Bound states of a network with five attractive vertices and four leads

The wires are AB, CE of length 1; AC, BE, CD, DF of length 2. Half-infinite leads start at A, C, D and F. A continuous ψ has the energy ∫ψ′² + Σαψ(vertex)², with α = −3/2 at D; α = −1 at B and F; α = −1/2 at C and E; α = 0 at A. Count the levels λ = −κ² below the continuum, and bound them.

Bounds on λ and κ are rounded outwards (lower ones down, upper ones up), and for the supersolution κ coth κℓ is rounded down and κ/sinh κℓ up. Percentages and factors come from the printed bounds, and are rounded up.

For given vertex values, named after the vertices, the least energy is approached with ψ linear on the wires and nearly constant on the leads:

3A²/2 + B²/2 + 3C²/2 − D²/2 + E² − F²/2 − 2AB − AC − BE − CD − 2CE − DF
= −(1/2)(F + D)² + (3/2)(A − 2B/3 − C/3)² − (1/6)(B + 2C + 3E)² + (5/2)E² + 2(C − D/4)² − (1/8)D².

With three negative squares, there are exactly three negative levels.

Cutting every wire at its midpoint lowers all levels, and forcing ψ = 0 at a vertex's neighbours raises the lowest. Either way, each attractive vertex is left at the centre of a star, whose κ solves one equation.

vertex | cut star | pinned star
B | κ[tanh(κ/2) + tanh(κ)] = 1, κ ≤ 0.888 | unbound: Σ1/ℓ = 3/2 ≥ 1
C | κ[1 + tanh(κ/2) + 2 tanh(κ)] = 1/2, κ ≤ 0.292 | unbound: Σ1/ℓ = 2 ≥ 1/2
D | κ[1 + 2 tanh(κ)] = 3/2, κ ≤ 0.686 | κ[1 + 2 coth(2κ)] = 3/2, κ ≥ 0.345
E | κ[tanh(κ/2) + tanh(κ)] = 1/2, κ ≤ 0.602 | unbound: Σ1/ℓ = 3/2 ≥ 1/2
F | κ[1 + tanh(κ)] = 1, κ ≤ 0.64 | κ[1 + coth(2κ)] = 1, κ ≥ 0.398

So −0.789 ≤ λ₁ ≤ −0.158.

For given vertex values, the least energy plus κ²∫ψ² is a quadratic form. Its matrix Q has the diagonal α + κ×(leads) + Σκ coth κℓ and the off-diagonals −κ/sinh κℓ. At κ = 0.62, (κ coth κℓ, κ/sinh κℓ) is (1.124, 0.939) for ℓ = 1; (0.733, 0.392) for ℓ = 2. Rounded down and applied to (4, 8, 6, 18, 7, 20), Q gives

A: 2.477×4 − 0.939×8 − 0.392×6 = 0.044
B: 0.857×8 − 0.939×4 − 0.392×7 = 0.356
C: 2.710×6 − 0.392×(4 + 18) − 0.939×7 = 1.063
D: 0.586×18 − 0.392×(6 + 20) = 0.356
E: 1.357×7 − 0.392×8 − 0.939×6 = 0.729
F: 0.353×20 − 0.392×18 = 0.004

Such a positive vector with no negative row (a supersolution) makes Q positive semidefinite, so λ₁ ≥ −0.3844. In general Q has one negative pivot for each level below −κ². Take the pivots from A to F.

At κ = 0.611 they are 2.46, 0.489, 2.58, 0.505, 0.541, 0.00061, and at 0.61 the negative one is F's −0.0038, so −0.3734 ≤ λ₁ ≤ −0.3721.
At κ = 0.488 they are 2.22, 0.311, 2.17, 0.202, −0.333, 0.0081, and at 0.487 the negative ones are E's −0.35 and F's −0.010, so −0.23815 ≤ λ₂ ≤ −0.23716.
At κ = 0.0534 they are 1.56, −0.139, 2.14, −0.559, 2.78, 0.00019, and at 0.0533 the negative ones are B's −0.14, D's −0.56 and F's −1.7×10⁻⁵, so −0.002852 ≤ λ₃ ≤ −0.002840.

Against those upper bounds, κ² of the deepest cut stars overstates the binding energies by at most a factor of 2.2, 99% and a factor of 145, and the supersolution, with κ set just above the numerical ground state's, overstates the first by at most 3.4%.

With R the inverse of the zero-energy form's matrix, changing one α by −1/Rᵥᵥ makes that form singular, and a level passes through zero.

vertex | α | Rᵥᵥ | the count becomes
A | 0 | −2/5 | 2 for α ≥ 5/2
B | −1 | −12/5 | 2 for α ≥ −7/12 ≈ −0.583
C | −1/2 | 0 | 3 for every α
D | −3/2 | −8 | 2 for α ≥ −11/8 ≈ −1.38
E | −1/2 | 2/5 | 4 for α < −3
F | −1 | −10 | 2 for α ≥ −9/10 ≈ −0.900